Bounding an observable with 2-RDM conditions: one B=N bond and one N–O σ bond of the molecule CCB=NO with its N–O bond stretched to 1.90 Å

The molecule C₂H₆BNO (SMILES CCB=NO, with its heavy atoms numbered from the left), with its N–O bond stretched from 1.36 to 1.90 Å. Bond lengths in Å: B–N 1.24. We keep 6 electrons in 6 localized RHF/6-31G orbitals, and freeze the other 32. Filled in the mean field: 1 = σ(B–N), 2 = σ(N–O), 3 = π(B–N). Empty: 4 = σ*(N–O), 5 = π*(B–N), 6 = σ*(B–N).

H = Σ h_pq E_pq + ½ Σ (pq|rs)(E_pq E_rs − δ_qr E_ps), where E_pq = a_p†a_q + b_p†b_q, and a and b annihilate up and down electrons. Our bounds are for this finite model, defined by these rounded integrals, with h_pq = h_qp, (pq|rs) = (qp|rs) = (rs|pq) and all others zero. Repulsion integrals under 15 were replaced by their mean field. All energies are in millihartree.
h11 = −3703, h22 = −2739, h33 = −2842, h44 = −2429, h55 = −2043, h66 = −1931, h12 = −46, h16 = 421, h23 = −19, h24 = −597, h26 = −35, h35 = 489, h45 = 14, h46 = −3, h56 = −12
(11|11) = 734, (11|22) = 428, (11|33) = 585, (11|44) = 427, (11|55) = 486, (11|66) = 629, (22|22) = 554, (22|33) = 411, (22|44) = 575, (22|55) = 323, (22|66) = 367, (33|33) = 549, (33|44) = 408, (33|55) = 452, (33|66) = 511, (44|44) = 636, (44|55) = 316, (44|66) = 364, (55|55) = 470, (55|66) = 480, (66|66) = 591
(12|12) = 46, (13|13) = 100, (14|14) = 39, (15|15) = 31, (16|16) = 114, (23|23) = 22, (24|24) = 218, (25|25) = 16, (26|26) = 19, (34|34) = 19, (35|35) = 117, (36|36) = 33, (46|46) = 15, (56|56) = 48
(11|12) = −57, (11|14) = −52, (11|16) = −122, (11|24) = 173, (11|35) = −100, (11|46) = 39, (22|12) = 43, (22|14) = 34, (22|16) = −65, (22|24) = 15, (22|26) = 35, (22|35) = −105, (22|46) = 22, (33|16) = −91, (33|24) = 148, (33|35) = −106, (33|46) = 24, (44|12) = 42, (44|14) = 34, (44|16) = −80, (44|24) = −26, (44|25) = 16, (44|26) = 38, (44|35) = −115, (44|46) = 26, (55|12) = −27, (55|14) = −17, (55|16) = −20, (55|24) = 110, (55|26) = −21, (66|12) = −59, (66|14) = −51, (66|16) = −70, (66|24) = 138, (66|35) = −42, (66|46) = 27
(12|14) = 41, (12|35) = −32, (13|15) = −28, (13|25) = −26, (13|34) = 15, (13|36) = −15, (13|45) = −22, (13|56) = 56, (14|35) = −25, (15|23) = −16, (15|36) = 28, (16|24) = −49, (16|26) = −32, (16|35) = 89, (16|46) = −32, (23|34) = 19, (24|35) = −55, (24|46) = 22, (25|56) = −16, (26|35) = −28, (35|46) = −21

We want two-sided bounds on A = d4, the probability that σ*(N–O) is doubly occupied, in the lowest singlet. Which conditions matter for it? The variational 2-RDM (two-electron reduced density matrix) lower bound, or bootstrap, is a semidefinite program. Its unknowns are the one- and two-body moments (expectation values), and it minimizes ⟨H⟩ under conditions that the true state meets. The moments that it finds, the minimizer, need not be those of any state. They can be taken real, and averaged over spin rotations. We start with the sum rules ⟨N⟩ = 6, ⟨E_pq N⟩ = 6⟨E_pq⟩ and ⟨S²⟩ = 0, and with ⟨O†O⟩ ≥ 0 for every O that removes two electrons (the P condition), adds two (Q) or moves one (G). To bound A, we minimize ⟨A⟩ or ⟨−A⟩ instead, with the ceiling ⟨H⟩ ≤ −11475.38, which is just above the energy of multireference CISD (up to two electrons moved from 222000 or 202200). We build several such CI states with the help of the exact eigenvector, and pick one with a small error. At each step we try further conditions, going on to larger ones, up to a limit, if none gains much. We shortlist them by their results, and from that list keep the cheapest that narrows the range at least nine tenths as much as the best. Tables also give the gain in the energy bound.

For orbital 1, say, α1 = a1†a1, β1 = b1†b1, α1′ = 1 − α1, n1 = E11, m1 = 2 − n1, S1 is its spin, and z1, s1 and d1 project on zero, single and double occupation. A configuration lists the number of electrons in each orbital. We compare with a trial state, here the lowest singlet eigenvector, at −11476.257. Its main configurations, with their weights rounded down, are 222000 89.5%, 202200 7.2%, 220020 1.2%, 121011 0.45%, 211110 0.24%, 202101 0.15%. Numbers are computed in floating point unless they are called proved. Proved bounds are rounded outwards. Unproved energies and gains can be off by 1 in their last digit, as we round them so that they add up. Working uses the printed numbers, an expectation value given without working uses the unrounded moments, and a 0 may be a small number rounded.

The trial state has ⟨A⟩ = 0.0759. Adding λA to H, made Hermitian, would change its energy by λ⟨A⟩ − ½χλ² to second order, with χ = 0.18 per hartree. So actual states with a small extra energy g can shift ⟨A⟩ by about √(2χg). P, Q and G bound the energy by −11483.289, which is g = 7.909 below the ceiling, and that suggests a range of ±0.0534. Diagonalizing H + λA for all λ shows that actual singlet states within that g shift it by −0.0445 and +0.0619 at most.

Step 1. The range is 0.0335 to 0.1439, a width of 0.1104. We always look at the end that is further from the trial state's value. Here that is the upper end, the minimizer of ⟨−A⟩. We show a few of the moments, rounded, in units of 10⁻⁴. We mostly pick ones that differ a lot from the trial state's, or that A or a test below depends on.
moment | meaning | trial state | minimizer
d4 | σ*(N–O) doubly occupied | 759 | 1439
m2 | holes in σ(N–O) | 1586 | 2847
n4 | electrons in σ*(N–O) | 1592 | 3000
z1 | σ(B–N) empty | 15 | 37
S1·S3 | spin correlation of σ(B–N) and π(B–N) | −26 | −45
S1·S5 | spin correlation of σ(B–N) and π*(B–N) | 15 | 27
E42² | a pair from σ(N–O) to σ*(N–O) | −5233 | −6689
Against the trial state, the minimizer changes the terms of H that move no electrons by +59.26. Among the others, it saves most on moving a pair from σ(N–O) to σ*(N–O) (−31.73).

In the first two steps we search separately for broken equations ⟨[H, E_pq]⟩ = 0, and may reserve a numbered test for one of them, even if other kinds of test promise more. To find the other numbered tests, we scan thousands of simple inequalities at the minimizer, and pick a few that it breaks, favouring short ones with a large estimated gain.

(1) An eigenstate's energy doesn't change to first order when σ*(B–N) is rotated into σ*(N–O), so ⟨[H, E46]⟩ = 0. We write out the commutator's largest terms, with the moments as plain numbers, and add the others last.
⟨[H, E46]⟩ = ⟨−167 n4 − 802 E64 + 22 m2n4 + 199 E42E62 − 208 E64m2 − 89 E41E53 − 52 d4 + …⟩ = −167(0.3) − 802(−0.0339) + 22(0.5605) + 199(0.0617) − 208(−0.0526) − 89(0.0924) − 52(0.1439) + (−3.21) ≈ −6.28, which is impossible.

(2) The spin of π*(B–N) can couple to σ(B–N) only while that holds one electron, and S1·S5 is −¾ in a singlet and ¼ in a triplet. So S1·S5 ≤ ¼ s1.
⟨¼ s1 − S1·S5⟩ = ¼(66) − 27 = −10.5, which is impossible. The trial state gives 4.2.

(3) The spin of σ(B–N) can't pair fully with π(B–N) and σ*(B–N) at once. They have spin j ≤ 1, and its product with a spin ½ is at least −(j + 1)/2. So S1·(S3 + S6) ≥ −s1.
⟨s1 + S1·S3 + S1·S6⟩ = 66 + (−45) + (−29) = −8, which is impossible. The trial state gives 18.6.

Erdahl's T1 condition is ⟨O†O + OO†⟩ ≥ 0 for any sum O of products of three annihilators. The three-body terms cancel. T2 is like T1, but for products of a creator followed by two annihilators. Braces limit O to some orbitals. Three sets in braces give the orbitals for each of O's three factors. Doublet or quartet limits O to that spin. We can ask that a few orbitals have a positive reduced density matrix, with only the electron numbers and spins that the other orbitals can complete. Its higher moments are new unknowns, shared with any other condition on those orbitals. A triangle inequality says that the probabilities of an occupation pattern on three spin orbitals and of its opposite have a nonnegative sum. The Brillouin conditions are ⟨[H, E_pq]⟩ = 0, which holds in any eigenstate.
A condition's cost is its number of Lagrange multipliers: one for an equation or inequality, and r(r + 1)/2 for each spin block with r rows, which makes 2034 for P, Q and G.
To search for good orbitals for a type of condition, we estimate the gains of many choices for the end that we look at, solve with up to three of the most promising, and list the best for that end. Other candidates may just take the orbitals of a numbered test. In all we solve with 15 conditions, and list 9.
condition | cost | energy gain | least ⟨A⟩ | greatest ⟨A⟩ | width
(1) alone | 1 | 0.000 | 0.0337 | 0.1434 | 0.1097
Brillouin conditions | 15 | 0.000 | 0.0337 | 0.1432 | 0.1095
(2) for every choice of orbitals | 30 | 0.102 | 0.0337 | 0.1433 | 0.1096
density matrix of {2,3,4} | 105 | 0.461 | 0.0349 | 0.1419 | 0.1070
density matrix of {1,3,6} | 105 | 0.115 | 0.0337 | 0.1429 | 0.1092
T1 on {3,5}{2,3,4}{1,2,3,4} | 396 | 1.075 | 0.0358 | 0.1359 | 0.1001
doublet T2 on {1,2,4,5}†{2,4}{3,4} | 406 | 0.268 | 0.0342 | 0.1421 | 0.1079
T2 on {2,3,4} | 423 | 0.251 | 0.0342 | 0.1423 | 0.1081
all triangle inequalities | 440 | 0.010 | 0.0337 | 0.1438 | 0.1101
The Brillouin conditions close 0% of the energy gap, and 1% of the range. We keep T1 on {3,5}{2,3,4}{1,2,3,4}.

Step 2. We look at the upper end, the minimizer of ⟨−A⟩.
moment | meaning | trial state | minimizer
d4 | σ*(N–O) doubly occupied | 759 | 1359
n4 | electrons in σ*(N–O) | 1592 | 2860
z1 | σ(B–N) empty | 15 | 35
m1n6 | holes in σ(B–N) times electrons in σ*(B–N) | 112 | 179
E42² | a pair from σ(N–O) to σ*(N–O) | −5233 | −6638

(4) This tests the spins and occupations of σ(B–N), π*(B–N) and σ*(B–N) with the T1 operators u = a1b5a6 and v = b1a5a6, writing (u,v) for ⟨u†v + vu†⟩.
(u,u) = ⟨α1β5α6 + α1′β5′α6′⟩ = ⟨½ m1 − ¼ m1n5 − ¼ m1n6 + ¼ n5n6 − ⅓ S1·S5 + ⅓ S1·S6 − ⅓ S5·S6⟩ = ½(136) − ¼(141) − ¼(179) + ¼(122) − ⅓(25) + ⅓(−29) − ⅓(−27) = 9.5
(v,v) = ⟨β1α5α6 + β1′α5′α6′⟩ = ⟨½ m1 − ¼ m1n5 − ¼ m1n6 + ¼ n5n6 − ⅓ S1·S5 − ⅓ S1·S6 + ⅓ S5·S6⟩ = ½(136) − ¼(141) − ¼(179) + ¼(122) − ⅓(25) − ⅓(−29) + ⅓(−27) ≈ 10.8
(u,v) = ⟨−a1†b5†b1a5⟩ = ⟨⅔ S1·S5⟩ = ⅔(25) ≈ 16.7
For O = u − v, (O,O) = 9.5 + 10.8 − 2(16.7) = −13.1, which is impossible. The trial state gives 13.3.

(5) W = S1·S3 − 3 S1·S5 vanishes unless σ(B–N) has an unpaired electron. If only orbital 3 has one too, W ≥ −¾, and if only 5 has, W ≥ −¾. If both have, W is −½ in the quartet and ½ ± ½√13 in the doublets. So, rounding down, W ≥ −(11/8) s1.
⟨(11/8) s1 + S1·S3 − 3 S1·S5⟩ = (11/8)(66) + (−41) − 3(25) = −25.25, which is impossible. The trial state gives 34.

T2′ extends T2 by letting each of its two squares add its own single annihilators, on any of the same orbitals, to O.
We solve with 28 conditions, and list 10. From a long list like this one we also drop some at random, but never the best of all for that end.
condition | cost | energy gain | least ⟨A⟩ | greatest ⟨A⟩ | width
(5) alone | 1 | 0.050 | 0.0358 | 0.1356 | 0.0998
Brillouin conditions | 15 | 0.015 | 0.0361 | 0.1355 | 0.0994
density matrix of {1,5,6} | 105 | 0.124 | 0.0360 | 0.1353 | 0.0993
density matrix of {1,3,5} | 105 | 0.140 | 0.0360 | 0.1352 | 0.0992
density matrices of {1,2,5}, {1,3,5}, {1,5,6} and {2,4,6} | 420 | 0.633 | 0.0379 | 0.1337 | 0.0958
T1 on {1,2,3,4,6} | 875 | 1.720 | 0.0407 | 0.1278 | 0.0871
quartet T2 on {1,2,4,5,6}†{1,4,5,6}{3,4,5,6} | 1275 | 1.553 | 0.0401 | 0.1279 | 0.0878
all of T1 | 2695 | 4.144 | 0.0486 | 0.1114 | 0.0628
T2′ on {1,2,4,6} | 2928 | 1.478 | 0.0400 | 0.1291 | 0.0891
T2 on {1,2,3,4,5,6}†{1,3}{4,5,6} | 3294 | 0.737 | 0.0380 | 0.1323 | 0.0943
We keep all of T1.

Step 3. We look at the upper end, the minimizer of ⟨−A⟩.
moment | meaning | trial state | minimizer
d4 | σ*(N–O) doubly occupied | 759 | 1114
m2 | holes in σ(N–O) | 1586 | 2276
n4 | electrons in σ*(N–O) | 1592 | 2320
E64 | an electron from σ*(N–O) to σ*(B–N) | −176 | −252
E42² | a pair from σ(N–O) to σ*(N–O) | −5233 | −6164

The stability condition is ⟨[O†, [H, O]]⟩ ≥ 0 for every combination O of the E_pq, which keeps N and S and so can't lower the energy.
We solve with 18 conditions, and list 10.
condition | cost | energy gain | least ⟨A⟩ | greatest ⟨A⟩ | width
Brillouin conditions | 15 | 0.000 | 0.0487 | 0.1111 | 0.0624
all triangle inequalities | 440 | 0.000 | 0.0486 | 0.1114 | 0.0628
stability condition | 666 | 0.000 | 0.0486 | 0.1114 | 0.0628
T1 on {1,2,3,4,5} | 875 | 0.000 | 0.0486 | 0.1114 | 0.0628
density matrices of {1,2,3,4} and {1,2,4,6} | 1720 | 0.226 | 0.0497 | 0.1098 | 0.0601
doublet T2 on {1,3,5,6}†{1,6}{1,2,3,4} | 1830 | 0.002 | 0.0486 | 0.1113 | 0.0627
quartet T2 on {1,2,3,4,5,6}†{1,4,5,6}{3,4,5,6} | 1830 | 0.056 | 0.0488 | 0.1107 | 0.0619
quartet T2 | 4095 | 0.255 | 0.0495 | 0.1090 | 0.0595
T2 on {1,2,3,4,6}†{1,2,6}{1,3,5,6} | 6085 | 0.052 | 0.0488 | 0.1108 | 0.0620
T2′ on {2,3,4,5,6}†{4,5,6}{1,2,3,4,5,6} | 12708 | 0.337 | 0.0499 | 0.1085 | 0.0586
We keep T2′ on {2,3,4,5,6}†{4,5,6}{1,2,3,4,5,6}.

In one more step we solve with 13 conditions, but the one that we would keep narrows the range by under 1%. We stop without it.

For comparison, we add whole conditions to P, Q and G in place of ours.
condition | cost | energy gap | width | width with the Brillouin conditions too
all of T1 | 2695 | 1.813 | 0.0627 | 0.0623
all of T2′ | 30201 | 0.247 | 0.0403 | 0.0401

For the conditions that we kept, the Lagrange multipliers write A and −A as constants plus terms with nonnegative expectation values (sum-of-squares certificates, too long to print). Rounding them and the trial state, checking in exact arithmetic and rounding the result outwards proves 0.0499 ≤ ⟨A⟩ ≤ 0.1085.